The best shape of cluster for the t–J model on the strained honeycomb lattice at n = 1/2

Spin-½ electrons move on an infinite two-dimensional lattice with sites A and B in each cell, and the operators c are projected so that no site is doubly occupied. Each cell's bonds, with the far end's cell offset in brackets, are of two types:
  α (zigzag chains): B–A(1,0), B–A(0,1), with t = 1, J = 1.5
  β (between chains): A–B, with t = 0.7, J = 0.73
Each site has three bonds.

  H = Σ_bonds [−t T_ij + J(S_i·S_j − (1/4) n_i n_j)],

with T_ij = Σ_σ (c†_iσ c_jσ + h.c.), n_i = n_i↑ + n_i↓ and S_i the spin at i. There are n = 1/2 electrons per site, or 1 per cell, and e is the ground-state energy per site.

Which of these clusters of six sites gives the highest lower bound on e? Sites are named by position, so B10 is site B of cell (1,0).
  (a) A00 B00 A01 B01 A11 B11
  (b) B00 A01 B01 A11 B11 A12
  (c) A01 B01 A02 A10 B10 A11
  (d) A02 B02 B11 A12 B20 A21
  (e) B01 A02 A11 B11 B20 A21
  (f) A01 B01 A02 B10 A11 A20
  (g) B00 A01 B01 A02 B10 A11
  (h) B01 B10 A11 B11 A12 A21
  (i) B00 A01 B01 A10 B10 A11

Bounds are rounded outwards (lower ones down, upper ones up). Gaps come from the printed numbers.

Averaging a ground state over the lattice's symmetries keeps its energy and gives equivalent terms equal means. All sites are equivalent. So if a cluster operator h has the same total coefficient, for each type of term, as one cell of H − μ Σ n_i, then 2e − μ = ⟨h⟩, which is at least the lowest level λ of h over all sectors of particle number and Sᶻ. Each bound has its own best μ, and a cluster's means refer to a mixture of the lowest states of h with the right density. A cell has two α bonds and one β bond, so with the sites numbered as listed, equal weights are:
cluster | bonds | shape | weight of a bond (α, β) | of a site
(a) | α 23 45, β 12 34 56 | path | 1, 1/3 | 1/3
(b) | α 12 34 56, β 23 45 | path | 2/3, 1/2 | 1/3
(c) | α 23 26 56, β 12 45 | tree | 2/3, 1/2 | 1/3
(d) | α 24 34 36 56, β 12 | path | 1/2, 1 | 1/3
(e) | α 12 13 46 56, β 34 | path | 1/2, 1 | 1/3
(f) | α 23 25 45 46, β 12 | tree | 1/2, 1 | 1/3
(g) | α 12 34 36 56, β 23 | tree | 1/2, 1 | 1/3
(h) | α 13 23 45 46, β 34 | tree | 1/2, 1 | 1/3
(i) | α 12 14 36 56, β 23 45 | 6-ring | 1/2, 1/2 | 1/3

Upper bounds come from trial states. Uncorrelated sites, filled at random, have energy −373/3200. A Fermi sea with one fixed spin direction on each site (a net spin of 0.25 per site) gives e ≤ −0.7172. Separate strips holding 8/9 of the bonds, in matrix-product states of bond dimension 120, give e ≤ −0.8758. A gap is the distance from a lower bound to −0.8758, relative to the energy −373/3200 + 0.8758 ≈ 0.7592 gained over the uncorrelated sites.

Each bound is at its best μ. N lists the particle numbers in one optimal mixture, with uncertified probabilities.
cluster | equal weights | optimized weights | gap | N | seconds
(a) | −1.3496 | −1.1638 | 38% | 3 | 0.1
(b) | −1.1730 | −1.1605 | 38% | 3 | 0.1
(c) | −1.2106 | −1.1011 | 30% | 2 (0.07), 3 (0.86), 4 (0.07) | 0.2
(d) | −1.1844 | −1.1403 | 35% | 2 (0.08), 3 (0.84), 4 (0.08) | 0.2
(e) | −1.1726 | −1.1306 | 34% | 3 | 0.1
(f) | −1.1675 | −1.1068 | 30% | 2 (0.14), 3 (0.72), 4 (0.14) | 0.2
(g) | −1.1415 | −1.0799 | 27% | 2 (0.03), 3 (0.94), 4 (0.03) | 0.1
(h) | −1.1231 | −1.0835 | 27% | 3 | <0.1
(i) | −1.0699 | −1.0549 | 24% | 2 (0.356), 3 (0.288), 4 (0.356) | <0.1

Cluster (i) is best either way. Here a cluster with more bonds always gives the better optimized bound. Reweighting helps (a) most, by 0.1858.

The weights of (a), at μ = −1.58, round to
  h = −2(T_23 + T_45)/2 − 0.27(T_12 + T_56)/2 − 0.43 T_34 + 3(S_2·S_3 + S_4·S_5)/2 + 0.44(S_1·S_2 + S_5·S_6)/2 + 0.29 S_3·S_4 − 0.75(n_2 n_3 + n_4 n_5)/2 − 0.04(n_1 n_2 + n_5 n_6)/2 − 0.1425 n_3 n_4 + 0.11(n_1 + n_6)/2 + 1.44(n_2 + n_5)/2 + 1.61(n_3 + n_4)/2.
With 0, 1, 2, … electrons the lowest levels are about 0.00, −0.48, −0.745, −0.747, −0.741, −0.47, −0.04. The proved minimum gives e ≥ [−0.7475 − 1.58]/2 ≥ −1.1638.

The weights of (g), at μ = −1.13, round to
  h = −0.38 T_12 − 0.41 T_34 − 0.79 T_36 − 0.42 T_56 − 0.7 T_23 + 0.72 S_1·S_2 + 0.32 S_3·S_4 + 1.15 S_3·S_6 + 0.81 S_5·S_6 + 0.73 S_2·S_3 − 0.22 n_1 n_2 − 0.09 n_3 n_4 − 0.21 n_3 n_6 − 0.23 n_5 n_6 − 0.1825 n_2 n_3 + 0.28 n_1 + 0.47 n_2 + 0.67 n_3 − 0.07 n_4 + 0.27 n_5 + 0.64 n_6.
The levels are about 0.00, −0.67, −1.028, −1.031, −1.033, −1.020, −0.44. The proved minimum gives e ≥ [−1.0327 − 1.13]/2 ≥ −1.0814. A separate certificate, not shown, has less rounded coefficients, and its own minimum over all particle numbers gives −1.0799.

For (i), at μ = −1.22, h is the sum over rows of the coefficient times the average of the operators.
operators | equal share | mean at equal shares (uncertified) | optimized coefficient, rounded
n_i, total 2.44:
  n_1, n_6 | 1/3 | 0.61 | 1.05
  n_2, n_3, n_4, n_5 | 2/3 | 0.44 | 1.39
The terms that leave no choice add −2(T_12 + T_14 + T_36 + T_56)/4 − 0.7(T_23 + T_45)/2 + 3(S_1·S_2 + S_1·S_4 + S_3·S_6 + S_5·S_6)/4 − 0.75(n_1 n_2 + n_1 n_4 + n_3 n_6 + n_5 n_6)/4 + 0.73(S_2·S_3 + S_4·S_5)/2 − 0.1825(n_2 n_3 + n_4 n_5)/2.
The levels are about 0.00, −0.49, −0.889, −0.890, −0.890, −0.60, −0.26. The proved minimum gives e ≥ [−0.8903 − 1.22]/2 ≥ −1.0552. A separate certificate with less rounded coefficients gives −1.0549. Equal weights let ⟨n_1⟩ exceed ⟨n_2⟩ by 0.17, and the optimum brings both to about 0.50.

The gap 0.1791 of (i) splits among the terms of H by the difference of their uncertified means:
term | coefficient per site | mean in the bound | in the best trial state | part of the gap
T_ij on α bonds | −1 | 0.619 | 0.564 | 0.055
T_ij on β bonds | −0.35 | 0.381 | 0.200 | 0.063
S_i·S_j on α bonds | 1.5 | −0.127 | −0.092 | 0.053
n_i n_j on α bonds | −0.375 | 0.182 | 0.188 | −0.002
S_i·S_j on β bonds | 0.365 | −0.059 | −0.030 | 0.011
n_i n_j on β bonds | −73/800 | 0.234 | 0.240 | −0.001

Two shapes can share H, each adding its own λ. Pairing (i) with (f) gives −1.0509, with (d) −1.0530 and with (g) −1.0547, and pairing it with (a), (b), (c), (e) or (h) gains nothing at this precision.

Result: −1.0509 ≤ e ≤ −0.8758, a gap of 23%. The lower bound comes from pairing (i) with (f), by a separate certificate that is not shown. The best mean-field energy found, −0.7172, is too high by 0.1586 to 0.3337.

With J tripled, the optimized bounds become (a) −2.4012, (b) −2.4012, (c) −1.8995, (d) −2.0074, (e) −2.0254, (f) −1.8770, (g) −1.9046, (h) −1.9131 and (i) −2.0254, so now (f) is best.